Completing the square for a particle on the 4-sphere

(a) A particle on the unit 4-sphere has H = −∇² + V with V = −cos θ + 6 cos²θ (ħ²/2m = 1), where θ is the angle from a pole. E₀ is its lowest energy. Bound E₀ from below by factorizing H, and from above by a trial state.
(b) As in (a), with V = −4 cos θ + 6 cos²θ.

Bounds are rounded outwards (lower ones down, upper ones up). Gaps, and the percentages by which bounds miss, come from the rounded numbers as printed.

(a) The ground state has no node, so work among functions of θ alone. Here ∇²ψ = ψ″ + 3ψ′ cot θ, with weight sin³θ. With c = cos θ ∈ [−1, 1], V = 6c² − c.

For real W(θ), integrating ‖ψ′ + Wψ‖² by parts gives H = A†A + U, with A = d/dθ + W and U = V + div W − W², where div W = W′ + 3W cot θ. As A†A ≥ 0, E₀ ≥ inf U, and a number lies under U if the difference can be written with no negative term.

With W = ac sin θ, U = a²c⁴ + (−a² + 5a + 6)c² − c − a, and inf U is largest near a = −0.847. For W = −(3c/4) sin θ,
  div W = 3/4 − 15c²/4 and W² = 9c²/16 − 9c⁴/16
  U = 9c⁴/16 + 27c²/16 − c + 3/4
  U − 3/5 = 9c⁴/16 + 27c²/16 − c + 3/20 = (5/3)(c − 3/10)² + 9c⁴/16 + c²/48 ≥ 0
so E₀ ≥ 3/5 = 0.6.

With W = (bc + a) sin θ, U = b²c⁴ + 2abc³ + (a² − b² + 5b + 6)c² + (−2ab + 4a − 1)c − a² − b, and inf U is largest near a = 0.173 and b = −1.04. For W = (7/40 − 21c/20) sin θ,
  div W = −21c²/4 + 7c/10 + 21/20 and W² = −441c⁴/400 + 147c³/400 + 343c²/320 − 147c/400 + 49/1600
  U = 441c⁴/400 − 147c³/400 − 103c²/320 + 27c/400 + 1631/1600
  U − 59/60 = (c + 1/3)²[(441/400)(c − 1/2)² + 3/200] + (3/800)(1 − c) ≥ 0
so E₀ ≥ 59/60 > 0.9833.

Upper bound. The mean energy of any trial state is at least E₀. Take ψ = 1 + c/4, so that ψ′ = −(1/4) sin θ. Averaging over the normalized measure, ⟨cⁿ⁺²⟩/⟨cⁿ⟩ = (n + 1)/(n + 5) and odd moments vanish, so ⟨c²⟩ = 1/5 and ⟨c⁴⟩ = 3/35. Then
  norm = ⟨c²/16 + c/2 + 1⟩ = 1/80 + 1 = 81/80
  kinetic = ⟨−c²/16 + 1/16⟩ = −1/80 + 1/16 = 1/20
  potential = ⟨3c⁴/8 + 47c³/16 + 11c²/2 − c⟩ = 9/280 + 11/10 = 317/280
and E₀ ≤ (1/20 + 317/280)/(81/80) = 662/567 < 1.1676.

A more flexible state does better. Take ψ = 1 + c/8 − 7c²/16, so that ψ′ = (7c/8 − 1/8) sin θ. With ⟨c⁶⟩ = 1/21 as well,
  norm = ⟨49c⁴/256 − 7c³/64 − 55c²/64 + c/4 + 1⟩ = 21/1280 − 11/64 + 1 = 1081/1280
  kinetic = ⟨−49c⁴/64 + 7c³/32 + 3c²/4 − 7c/32 + 1/64⟩ = −21/320 + 3/20 + 1/64 = 1/10
  potential = ⟨147c⁶/128 − 217c⁵/256 − 323c⁴/64 + 151c³/64 + 23c²/4 − c⟩ = 7/128 − 969/2240 + 23/20 = 3459/4480
and E₀ ≤ (1/10 + 3459/4480)/(1081/1280) = 7814/7567 < 1.0327.

So 0.9833 ≤ E₀ ≤ 1.0327, a gap of 4.6% of the zero-point energy (1.07). Numerically (uncertified) E₀ ≈ 1.02997. On the same scale the lower bounds 0.6000 and 0.9833 miss it by 40% and 4.4%, and the upper bounds 1.1676 and 1.0327 by 13% and 0.26%. In the numerical state, and for the last W, ⟨A†A⟩ makes up 1% of E₀ − 59/60 and ⟨U − 59/60⟩ the other 99%.

(b) With c = cos θ ∈ [−1, 1], V = 6c² − 4c.

With W = a sin θ, U = (a² + 6)c² + (4a − 4)c − a², and inf U is largest near a = 0.403. For W = (1/2) sin θ,
  div W = 2c and W² = 1/4 − c²/4
  U = 25c²/4 − 2c − 1/4
  U + 5/12 = 25c²/4 − 2c + 1/6 = 6(c − 1/6)² + c²/4 ≥ 0
so E₀ ≥ −5/12 > −0.417.

With W = (bc + a) sin θ, U = b²c⁴ + 2abc³ + (a² − b² + 5b + 6)c² + (−2ab + 4a − 4)c − a² − b, and inf U is largest near a = 0.673 and b = −1.01. For W = (2/3 − c) sin θ,
  div W = −5c² + 8c/3 + 1 and W² = −c⁴ + 4c³/3 + 5c²/9 − 4c/3 + 4/9
  U = c⁴ − 4c³/3 + 4c²/9 + 5/9
  U − 5/9 = c⁴ − 4c³/3 + 4c²/9 = c²(c − 2/3)² ≥ 0
so E₀ ≥ 5/9 > 0.555.

Upper bound. Take ψ = 1 + 2c/3, so that ψ′ = −(2/3) sin θ. Averaging over the normalized measure, ⟨cⁿ⁺²⟩/⟨cⁿ⟩ = (n + 1)/(n + 5) and odd moments vanish, so ⟨c²⟩ = 1/5 and ⟨c⁴⟩ = 3/35. Then
  norm = ⟨4c²/9 + 4c/3 + 1⟩ = 4/45 + 1 = 49/45
  kinetic = ⟨−4c²/9 + 4/9⟩ = −4/45 + 4/9 = 16/45
  potential = ⟨8c⁴/3 + 56c³/9 + 2c²/3 − 4c⟩ = 8/35 + 2/15 = 38/105
and E₀ ≤ (16/45 + 38/105)/(49/45) = 226/343 < 0.659.

A more flexible state does better. Take ψ = 1 + 3c/5 − c²/5, so that ψ′ = (2c/5 − 3/5) sin θ. With ⟨c⁶⟩ = 1/21 as well,
  norm = ⟨c⁴/25 − 6c³/25 − c²/25 + 6c/5 + 1⟩ = 3/875 − 1/125 + 1 = 871/875
  kinetic = ⟨−4c⁴/25 + 12c³/25 − c²/5 − 12c/25 + 9/25⟩ = −12/875 − 1/25 + 9/25 = 268/875
  potential = ⟨6c⁶/25 − 8c⁵/5 + 18c⁴/25 + 184c³/25 + 6c²/5 − 4c⟩ = 2/175 + 54/875 + 6/25 = 274/875
and E₀ ≤ (268/875 + 274/875)/(871/875) = 542/871 < 0.623.

So 0.555 ≤ E₀ ≤ 0.623, a gap of 5.4% of the zero-point energy (1.27). Numerically (uncertified) E₀ ≈ 0.6067. On the same scale the lower bounds −0.417 and 0.555 miss it by 81% and 4.1%, and the upper bounds 0.659 and 0.623 by 4.1% and 1.3%. In the numerical state, and for the last W, ⟨A†A⟩ makes up 6% of E₀ − 5/9 and ⟨U − 5/9⟩ the other 94%.